Moment hierarchy for the spin-1/2 XY model in a field on the three-dimensional Lieb lattice, h = 0.6

Spins 1/2 with Pauli matrices X, Y, Z sit on the infinite three-dimensional Lieb lattice (a simple cubic lattice with an extra site on every bond). Its 3D cell has four sites (A, B1 to B3), and B1(0,1,0) is B1 shifted by (0,1,0) cells. Each cell's six bonds are equivalent, with J = 1: A–B1, A–B1(0,1,0), A–B2, A–B2(0,0,1), A–B3, A–B3(−1,0,0).
H = Σ J (XᵢXⱼ + YᵢYⱼ) − h Σ Zᵢ counts each bond once, with h = 0.6. Bound the ground-state energy per site, e.

Bounds and proved ranges are rounded outwards (lower ends down, upper ends up). Gaps and percentages come from the printed numbers.

Let t be the mean of ⟨XX + YY⟩ over the bonds and m(A), m(B) those of ⟨Z⟩ over each letter's sites. Then e = 1.5 t − 0.15 m(A) − 0.45 m(B). Averaged over spin rotations about z, a bond has ⟨XX⟩ = ⟨YY⟩ = t/2. Squares give a first bound. Products are symmetrized, so that anticommuting strings cancel, and a string outside H is bounded by ±1.
Call A site 0 and B1, B2, B3, B1(0,1,0), B2(0,0,1), B3(−1,0,0) sites 1 to 6, with T₁ = X₀X₁+X₀X₂+X₀X₃+X₀X₄+X₀X₅+X₀X₆+Y₀Y₁+Y₀Y₂+Y₀Y₃+Y₀Y₄+Y₀Y₅+Y₀Y₆ and T₂ = Z₀. For V = 9.2 + T₁ − 0.9 T₂,
  0 ≤ V² = 84.64 + 18.4 T₁ − 16.56 T₂ + T₁² − 1.8 T₁T₂ + 0.81 T₂².
On average T₁ = 6t, T₂ = m(A), T₁² ≤ 84, T₁T₂ = 0 and T₂² = 1, so 110.4 t − 16.56 m(A) ≥ −169.45.
Call B1 site 0 and A, A(0,−1,0) sites 1 to 2, with T₁ = X₀X₁+X₀X₂+Y₀Y₁+Y₀Y₂ and T₂ = Z₀. For V = −2.1 − 0.5 T₁ + T₂,
  0 ≤ V² = 4.41 + 2.1 T₁ − 4.2 T₂ + 0.25 T₁² − T₁T₂ + T₂².
On average T₁ = 2t, T₂ = m(B), T₁² ≤ 12, T₁T₂ = 0 and T₂² = 1, so 4.2 t − 4.2 m(B) ≥ −8.41.
Multiplying by 0.009511 and 3/28 and adding gives e ≥ −2.51272 + R, with the remainder R = −0.00002 t + 0.00751 m(A) (rounded away from zero). Since t ≤ 2 and m(A) ≥ −1, R ≥ −0.00755. So e ≥ −2.5203.

Any state bounds e from above. These repeat a unit along the given cell vectors, perhaps with commuting or disjoint gates on top, so that interval arithmetic can evaluate them on the infinite lattice.
optimized unit | repeated by | e ≤
four unentangled spins | (1,0,0) (0,1,0) (0,0,1) | −1.5738
four spins with 6 commuting gates exp(−iθSᶻSᶻ), one a bond, in local axes | (1,0,0) (0,1,0) (0,0,1) | −1.6944
one 16-site cluster | (1,1,−1) (1,0,1) (1,−1,−1) | −1.6597
one 16-site cluster joined by four 4-site gates | (1,1,0) (1,0,−2) (1,−1,0) | −1.7031

The matrix ⟨P†Q⟩ over any list of operators is positive semidefinite in every state. A ground state averaged over symmetries keeps its energy, so entries can be equated under translations and 48 point operations, and many vanish or coincide by spin symmetries and time reversal. Optimizing over the remaining entries, or moments, is a semidefinite program, whose dual certificate is verified in interval arithmetic. Lists are centred on A and B1, with 1 included, and reach is the sum of an operator's sites' distances from the centre, in bonds. For example, with A, B1, B2, B3 as sites 0 to 3, the matrix's real part includes
P \ Q | X₀ | X₁ | X₂ | iZ₀Y₂ | iZ₀Y₃
X₀ | 1 | (1/2)t | (1/2)t | (1/2)t | (1/2)t
X₁ | (1/2)t | 1 | ⟨X₁X₂⟩ | 0 | 0
X₂ | (1/2)t | ⟨X₁X₂⟩ | 1 | −⟨Z₀Z₂⟩ | 0
iZ₀Y₂ | (1/2)t | 0 | −⟨Z₀Z₂⟩ | 1 | ⟨X₁X₂⟩
iZ₀Y₃ | (1/2)t | 0 | 0 | ⟨X₁X₂⟩ | 1

rung | operators added (how many at each centre) | moments | e ≥ | relative gap to −1.7031 | uncertified t, m(A), m(B) | seconds
1 | X, Y, Z to reach 1 (21+9); H's own bond strings to reach 1 (12+4) | 13 | −2.1218 | 25% | −1.41, 0.02, 0.01 | <0.1
2 | X, Y, Z to reach 3 (129+69); H's own bond strings to reach 5 (84+44) | 160 | −2.1218 | 25% | −1.41, 0.02, 0.01 | 0.3
3 | other Pauli strings on bonds to reach 3 (84+84) | 309 | −1.7774 | 4.4% | −1.09, 0.04, 0.30 | 0.8
4 | products of spins two steps apart to reach 2 (189+99) | 663 | −1.7436 | 2.4% | −1.06, 0.05, 0.31 | 3
5 | X, Y, Z to reach 4 (183+207); H's own bond strings to reach 7 (144+144); other Pauli strings on bonds to reach 5 (294+154) | 1455 | −1.7328 | 1.7% | −1.06, 0.05, 0.31 | 14

Starting from rung 4's −1.7436, each group of operators is either dropped or extended by one shell, and the extensions' gains were used to choose rung 5:
operators | e ≥ if dropped | next reach (how many) | moments | e ≥ if extended
X, Y, Z | −1.7719 | 4 (183+207) | 882 | −1.7340
H's own bond strings | −1.7487 | 7 (144+144) | 863 | −1.7388
other Pauli strings on bonds | −1.7564 | 5 (294+154) | 1023 | −1.7359
products of spins two steps apart | −1.7774 | 4 (459+369) | 1621 | −1.7329
Dropping products of spins two steps apart costs most, 0.0338 or 83% of that rung's gap. Of the extensions that were run, that of products of spins two steps apart gains most, 0.0107 or 26% of that rung's gap. Adding other Pauli strings on bonds gained 0.3444 at first, but only 0.0128 of that is lost by dropping them now.

Rung 5 raises the −2.5203 worked out above to −1.7328, with a separate certificate that isn't printed. So −1.7328 ≤ e ≤ −1.7031, which is 0.1293 to 0.1590 below the unentangled state's −1.5738. Diagonalizing 16 sites with periods (1,1,−1) (1,0,1) (1,−1,−1) gives an uncertified −1.7505, which the lower bound rules out for the infinite lattice. Minimizing and maximizing a mean under rung 4 and e ≤ −1.7031 bounds it too.
symmetry-averaged mean | rung 5, uncertified | best trial state | proved range
t | −1.058 | −1.040 | −1.109 to −0.971
m(A) | 0.045 | 0.048 | −0.183 to 0.272
m(B) | 0.309 | 0.301 | 0.074 to 0.528
XX on A–A(1,0,0) (2 steps) | 0.417 | not run | 0.304 to 0.513
XX on A–B1(1,0,0) (3 steps) | −0.416 | not run | −0.510 to −0.293
XX on A–B1(0,−1,0) (3 steps) | −0.416 | not run | −0.555 to −0.226
XX on A–A(1,1,0) (4 steps) | 0.409 | not run | not run
XX on A–A(2,0,0) (4 steps) | 0.409 | not run | not run

At other values of h, rung 4 and a state with commuting gates, its repeating unit and angles chosen afresh for each row, give these bounds, beside the rung's uncertified means:
h | e ≥ | e ≤ | relative gap | t | m(A) | m(B) | XX on A–A(1,0,0)
0 | −1.6680 | −1.6249 | 2.7% | −1.11 | 0.00 | 0.00 | 0.43
0.2 | −1.6767 | −1.6328 | 2.7% | −1.11 | 0.01 | 0.11 | 0.43
0.4 | −1.7023 | −1.6562 | 2.8% | −1.09 | 0.03 | 0.21 | 0.43
0.8 | −1.7995 | −1.7467 | 3.0% | −1.03 | 0.06 | 0.40 | 0.43
1 | −1.8686 | −1.8119 | 3.1% | −0.99 | 0.09 | 0.47 | 0.42
1.4 | −2.0411 | −1.9772 | 3.2% | −0.91 | 0.14 | 0.59 | 0.42